LiB⁷⁺ at a bond length of 0.8, lowest π state: from a local energy fitted at a few configurations to a proof

An electron moves around two fixed nuclei on the z axis: A, of charge 5, at z = −0.4, and B, of charge 3, at z = 0.4. The boron nucleus is A, not B. The electron's distances are a from A and b from B. E is the lowest level with angular momentum 1 about the z axis. In atomic units, without the constant Coulomb energy between A and B,
  H = −∇²/2 + V, with V = −5/a − 3/b.
A large variational calculation gives E ≈ −6.19211 (computed), and the continuum for this symmetry starts at 0. The task is to prove a lower bound without a basis set.

Use the prolate spheroidal coordinates λ = 5(a + b)/4 and μ = 5(a − b)/4, and let p = λ² − μ², so that λ ≥ 1, −1 ≤ μ ≤ 1 and V = 5μ/p − 20λ/p. The lowest state is unique and has no nodes beyond those that its symmetry forces, so it is χ times a function of λ and μ, where χ = x + iy. As ∇²χ = 0, ∇²(χf) = χΔf, where Δf = ∇²f + 2∇χ·∇f/χ. Then
  |∇λ|² = 25(λ² − 1)/(4p), |∇μ|² = 25(1 − μ²)/(4p), ∇λ·∇μ = 0, Δλ = 25λ/p, Δμ = −25μ/p.

The local energy of φ = χ exp(−S) is
  W = Hφ/φ = V + ΔS/2 − |∇S|²/2.
For any state ψ of this form, integration by parts gives ⟨ψ|H − W|ψ⟩ = ∫|∇ψ − ψ∇φ/φ|²/2 ≥ 0, so E ≥ inf W (Barta's inequality). Here S must be finite inside the region. It may have cusps, but no kink across a surface, which would add a delta function to W. It is easy to choose the coefficients that maximize the lowest W on a sample of configurations, but that proves nothing, since the optimum tends to push W down wherever it is not sampled. So minimize W numerically to find a counterexample, a simple configuration where W is lower, add it to the sample, and optimize again. The coefficients are rounded one at a time, optimizing the rest again. Rounding can lower W a little. The final bound is a round number just below inf W, and its gap to E comes from the printed numbers. Where W can diverge, the constraint is that its leading coefficient is not negative. Limits are for ε → 0⁺.

Take S = αλ + βμ + γ ln(4 − μ) + δ ln(20 + λ²), for which
  W = 5(5α − 8)λ/(2p) + 5(2 − 5β)μ/(2p) + 25δ(λ² − 1)/(4p(20 + λ²)) + 25δλ²/(p(20 + λ²)) − 25δλ²(λ² − 1)/(2p(20 + λ²)²) + 25γμ/(2p(4 − μ)) − 25γ(1 − μ²)/(8p(4 − μ)²) − 25(α + 2δλ/(20 + λ²))²(λ² − 1)/(8p) − 25(1 − μ²)(β − γ/(4 − μ))²/(8p).
The last two terms of S were picked by scanning about 30 simple ones, with constants sized from the variational wave function. That scan already optimized S over all configurations, and proved E ≥ −6.2118 with
  S = 1.2026λ + 1.992μ + 6.2 ln(4 − μ) + 0.64 ln(20 + λ²).
Here the coefficients are found again from a sample, and the known optimum's gap to E sets how finely to round, and when to stop.

Begin with a sample of typical configurations, drawn at random from the variational wave function and moved to the nearest points of a coarse grid:
  λ = 3, μ = −0.5 (1.0 from A): W ≈ −7.1429 + 4.2857α + 0.71429β − 0.17196γ + 0.96144δ − (1.6903α + 0.34972δ)² − (0.51755β − 0.11501γ)²
  λ = 3, μ = 0 (in the midplane): W ≈ −6.6667 + 4.1667α − 0.021701γ + 0.93473δ − (1.6667α + 0.34483δ)² − (0.58926β − 0.14731γ)²
  λ = 2, μ = 0 (in the midplane): W ≈ −10 + 6.25α − 0.048828γ + 1.1719δ − (1.5309α + 0.25516δ)² − (0.88388β − 0.22097γ)²
  λ = 1.5, μ = −0.5 (0.40 from A): W ≈ −16.25 + 9.375α + 3.125β − 0.75231γ + 1.4041δ − (1.3975α + 0.18843δ)² − (1.0825β − 0.24056γ)²
  λ = 3, μ = −1 (on the axis, 0.80 from A): W ≈ −8.125 + 4.6875α + 1.5625β − 0.3125γ + 1.05158δ − (1.76777α + 0.365745δ)²

Round 1. The best coefficients for the sample are about δ = 5.5, γ = −11.94, β = −1.726 and α = 0.1828, and the lowest W in it is then −5.9014. That is above the computed E, so W must be lower somewhere else.
A counterexample is λ = 1 + ε, μ = 1 (at B), where
  εW → 6.25α − 6.25β + 25γ/12 + 25δ/42 − 7.5.
With these coefficients that is −17, so W → −∞. Add it to the sample.

Round 2. The best coefficients for the sample are about δ = 0.81, γ = 5.35, β = 1.822 and α = 1.162, and the lowest W in it is then −6.1760. That is above the computed E, so W must be lower somewhere else.
A counterexample is λ = 1, μ = ε − 1 (at A), where
  εW → 25α/4 + 25β/4 − 5γ/4 + 25δ/42 − 25/2.
With these coefficients that is −0.055, so W → −∞. Add it to the sample.

Round 3. The best coefficients for the sample are about δ = 0.92, γ = 5.58, β = 1.888 and α = 1.1404, and the lowest W in it is then −6.1797. That is above the computed E, so W must be lower somewhere else.
A counterexample is λ = 1, μ = 0.99 (between A and B, 0.0040 from B), where
  W ≈ −756.281 + 628.141α − 621.859β + 206.253γ + 59.8229δ − (1.76777β − 0.587298γ)².
With these coefficients that is −8.10. Add it to the sample.

Round 4. The best coefficients for the sample are about δ = 0.91, γ = 5.59, β = 1.889 and α = 1.1425, and the lowest W in it is then −6.1803. That is above the computed E, so W must be lower somewhere else.
A counterexample is λ = 1, μ = 0.9 (between A and B, 0.040 from B), where
  W ≈ −81.579 + 65.789α − 59.211β + 18.775γ + 6.2657δ − (1.7678β − 0.57025γ)².
With these coefficients that is −7.63. Add it to the sample.

Round 5. The best coefficients for the sample are about δ = 0.82, γ = 5.62, β = 1.885 and α = 1.161, and the lowest W in it is then −6.1840. That is above the computed E, so W must be lower somewhere else.
A counterexample is λ = 1, μ = 0.7 (between A and B, 0.12 from B), where
  W ≈ −32.353 + 24.51α − 17.157β + 4.9121γ + 2.3343δ − (1.7678β − 0.53569γ)².
With these coefficients that is −6.821. Add it to the sample.

Round 6. The best coefficients for the sample are about δ = 0.725, γ = 5.74, β = 1.9 and α = 1.1815, and the lowest W in it is then −6.1904. That is above the computed E, so W must be lower somewhere else.
A counterexample is λ = 1, μ = 0.5 (between A and B, 0.20 from B), where
  W = −25β²/8 + 25βγ/14 − 25γ²/98 + 50α/3 − 25β/3 + 625γ/294 + 100δ/63 − 70/3.
With these coefficients that is −6.333. Add it to the sample.

Round 7. The best coefficients for the sample are about δ = 0.69, γ = 5.84, β = 1.9186 and α = 1.1888, and the lowest W in it is then −6.1950.
A counterexample is λ = 1.3, μ = 0.4 (0.36 from B), where
  W ≈ −15.68627 + 10.62092α − 3.267974β + 0.7753873γ + 1.382839δ − (1.187145α + 0.1423042δ)² − (1.309842β − 0.363845γ)².
With these coefficients that is −6.2768. Add it to the sample.

Round 8. The best coefficients for the sample are about δ = 0.65, γ = 6.07, β = 1.965 and α = 1.1986, and the lowest W in it is then −6.2032.
A counterexample is λ = 1.5, μ = 0.3 (0.48 from B), where
  W ≈ −13.1944 + 8.68056α − 1.73611β + 0.37305γ + 1.30009δ − (1.34479α + 0.181319δ)² − (1.14741β − 0.310111γ)².
With these coefficients that is −6.2224. Add it to the sample.

Round 9. The best coefficients for the sample are about δ = 0.63, γ = 6.18, β = 1.987 and α = 1.2034, and the lowest W in it is then −6.2072.
A counterexample is λ = 1.6, μ = −0.9 (0.28 from A), where
  W ≈ −20.85714 + 11.42857α + 6.428571β − 1.326084γ + 1.811987δ − (1.669046α + 0.2367441δ)² − (0.5824824β − 0.118874γ)².
With these coefficients that is −6.2184. Add it to the sample.

Round 10. The best coefficients for the sample are about δ = 0.64, γ = 6.23, β = 1.999 and α = 1.2017, and the lowest W in it is then −6.2083.
A counterexample is λ = 1.6, μ = 0.1 (0.60 from B), where
  W ≈ −12.3529 + 7.84314α − 0.490196β + 0.0459257γ + 1.24352δ − (1.38267α + 0.196123δ)² − (1.10147β − 0.282428γ)².
With these coefficients that is −6.2150. Add it to the sample.

Round 11. The best coefficients for the sample are about δ = 0.68, γ = 6.16, β = 1.9834 and α = 1.1952, and the lowest W in it is then −6.2104.
A counterexample is λ = 3.3, μ = 0.2 (1.2 from B), where
  W ≈ −5.99078 + 3.80184α − 0.230415β + 0.0414874γ + 0.866698δ − (1.68775α + 0.360607δ)² − (0.52583β − 0.138376γ)².
With these coefficients that is −6.2137. Add it to the sample.

Round 12. The best coefficients for the sample are about δ = 0.62, γ = 6.1, β = 1.9711 and α = 1.2062, and the lowest W in it is then −6.2108.
A counterexample is λ = 1.7, μ = 0.3 (0.56 from B), where
  W ≈ −11.607 + 7.5893α − 1.3393β + 0.28778γ + 1.2651δ − (1.4524α + 0.21573δ)² − (1.0078β − 0.27237γ)².
With these coefficients that is −6.2141. Add it to the sample.

Round 13. The best coefficients for the sample are about δ = 0.62, γ = 6.2, β = 1.9917 and α = 1.2063, and the lowest W in it is then −6.2107.
A counterexample is λ = 1.7, μ = −0.8 (0.36 from A), where
  W ≈ −16.88889 + 9.444444α + 4.444444β − 0.9476273γ + 1.574287δ − (1.620185α + 0.2406566δ)² − (0.7071068β − 0.1473139γ)².
With these coefficients that is −6.2136. Add it to the sample.

Round 14. The best coefficients for the sample are about δ = 0.64, γ = 6.14, β = 1.9794 and α = 1.2024, and the lowest W in it is then −6.2111.
No configuration is much lower now. With S = 1.2024λ + 1.9794μ + 6.14 ln(4 − μ) + 0.64 ln(20 + λ²), the inequality W ≥ −6.2135, with its denominators cleared, was verified rigorously for all configurations by Bernstein subdivision. That proves E ≥ −6.2135, which leaves a gap of 0.021 to the computed E. This bound is worse than the −6.2118 that the scan had already proved. Without rounding, the lowest W in the sample could reach −6.2109 (computed). So no coefficients can give more than about that, and the rest of the gap needs more terms.